The first gap of a non-separable two-dimensional optical lattice, without searching the zone

An atom in the infinite continuum has H = −(∂x² + 1.5∂y²) + V, of period 2π in each coordinate, with

V = −C₁ − C₂ + 0.4 C₃
C₁ = cos x
C₂ = cos y
C₃ = cos 2x cos y

All quantities are dimensionless, and Eₙ(k) is the nth Bloch level. Bound Δ = min E₂(k) − max E₁(k).

Bounds are rounded outwards (lower ones down, upper ones up). Percentages and bounds on Δ come from the printed numbers.

First compare with separable potentials. For factors in [−1, 1], a product falls short of 1 by at most the sum of their shortfalls, and is at most the mean of their squares. Both bounds are exact at the origin:

−1 + cos 2x + cos y ≤ C₃ ≤ 1/2 + (1/4) cos 4x + (1/4) cos 2y
V ≥ V₋ = −0.4 − cos x + 0.4 cos 2x − 0.6 cos y
V ≤ V₊ = 0.2 − cos x + 0.1 cos 4x − cos y + 0.1 cos 2y

Their bands are sums of one-dimensional bands, whose edges are periodic or antiperiodic levels. Leaving out the constants:

axis | V₋: band 1 starts above | V₋: band 2 starts above | V₊: band 1 ends below
x | −0.329 | 0.473 | −0.347
y | −0.113 | 0.641 | −0.181

So E₁ ≤ 0.2 − 0.347 − 0.181 = −0.328 and, exciting along y, E₂ ≥ −0.4 − 0.329 + 0.641 = −0.088. That proves Δ ≥ 0.24.

Next put walls at x, y = ±π. Every Bloch state is allowed by free (Neumann) walls, and every state within hard (Dirichlet) walls obeys any Bloch condition. So at all k, E₂ is at least the second free level N₂, and E₁ at most the first hard level D₁. The box's states separate by parity. Term by term V ≥ −(1×1 + 1×1 + 0.4×1) = −2.4, and subdividing the cell proves V ≥ v = −1.72.

The factor cosⁿ(x/2) vanishes on the walls, and has ⟨−∂x²⟩ = n²/(8n − 4) and ⟨cos hx⟩ = n!²/[(n − h)!(n + h)!]. The product with n = 2 and 2 has kinetic energy 1/3 + 1/2, and ⟨C₁⟩ = 2/3, ⟨C₂⟩ = 2/3 and ⟨C₃⟩ = 1/9. So D₁ ≤ −0.455, which with the bound from V₋ gives Δ ≥ 0.367.

N₂ is the least of the second all-even free level and the other parities' lowest ones. To see how one is bounded, take the lowest that is odd only in x.

function | kinetic energy t | mean square
f₁ = sin(x/2) | 0.25 | 1/2
f₂ = sin(x/2) cos y | 1.75 | 1/4
f₃ = sin(3x/2) | 2.25 | 1/2
f₄ = sin(3x/2) cos y | 3.75 | 1/4
f₅ = sin(5x/2) | 6.25 | 1/2
f₆ = sin(x/2) cos 2y | 6.25 | 1/4
f₇ = sin(5x/2) cos y | 7.75 | 1/4
f₈ = sin(3x/2) cos 2y | 8.25 | 1/4
f₉ = sin(5x/2) cos 2y | 12.25 | 1/4

C₁f₁ = −(1/2) f₁ + (1/2) f₃
C₂f₁ = f₂
C₃f₁ = −(1/2) f₄ + (1/2) f₇
Vf₁ = 0.5 f₁ − f₂ − 0.5 f₃ − 0.2 f₄ + 0.2 f₇
C₁f₂ = −(1/2) f₂ + (1/2) f₄
C₂f₂ = (1/2) f₁ + (1/2) f₆
C₃f₂ = −(1/4) f₃ + (1/4) f₅ − (1/4) f₈ + (1/4) f₉
Vf₂ = −0.5 f₁ + 0.5 f₂ − 0.1 f₃ − 0.5 f₄ + 0.1 f₅ − 0.5 f₆ − 0.1 f₈ + 0.1 f₉

Orthogonal to f₁ and f₂, H ≥ t + v ≥ 2.25 − 1.72 = 0.53. So E = −0.06 is a lower bound if the Schur complement of H − E on f₁ and f₂ is nonnegative. Each other function lowers that by at most the product of its couplings over t + v − E, which leaves 1/2 × [[a, b], [b, c]], with
a = 0.81 − 0.25/0.59 − 0.02/2.09 − 0.02/6.09 ≥ 0.373
c = 1.155 − 0.01/0.59 − 0.125/2.09 − 0.135/4.59 − 0.005/6.59 − 0.005/10.59 ≥ 1.047
|b| = |−0.5 − 0.05/0.59 − 0.05/2.09| ≤ 0.609
As a > 0 and ac ≥ b², this level is at least −0.06. That is above the −0.088 from V₋.

In large bases of sines and cosines, Ritz's method and a Schur complement, with V ≥ −1.72 on the omitted functions, give:

walls | first function | its energy | lowest level | second level
free | 1 | 0 | [−0.639, −0.638] | [1.041, 1.042]
free | sin(y/2) | 0.875 | [0.371, 0.372] | –
free | sin(x/2) | 0.75 | [0.24698, 0.24699] | –
free | sin(x/2) sin(y/2) | 1.625 | [1.396, 1.397] | –
hard | cos(x/2) cos(y/2) | −0.375 | [−0.50280, −0.50279] | –

So N₂ ≥ 0.24698, from the sin(x/2) level, D₁ ≤ −0.50279, and Δ ≥ 0.74977. Conversely, E₂ ≤ 0.24699 at k = (1/2, 0) and E₁ ≥ −0.50280 at (1/2, 1/2), so Δ ≤ 0.74979. Reflected in the walls, a box's states are Bloch states, and here the walls lose nothing within the precision. Smaller bases, with at least one function for each level, fall short of that upper bound on Δ as follows.

kinetic energy up to | free functions | N₂ ≥ | D₁ ≤ | Δ ≥ | relative shortfall | time
1 | 5 | −0.70 | −0.37 | −0.33 | 144% | 18 ms
2.5 | 10 | 0.16 | −0.37 | 0.53 | 29% | 42 ms
5 | 17 | 0.2429 | −0.5008 | 0.7437 | 0.81% | 19 ms
10 | 33 | 0.24695 | −0.50271 | 0.74966 | 0.017% | 44 ms
20 | 60 | 0.24698 | −0.50279 | 0.74977 | 0.0027% | 85 ms

Moving one pair of walls to 0 and 2π gives N₂ ≥ −0.604 and D₁ ≤ 0.325 for x; N₂ ≥ −0.54 and D₁ ≤ 0.4 for y. Each of these fails to separate the bands.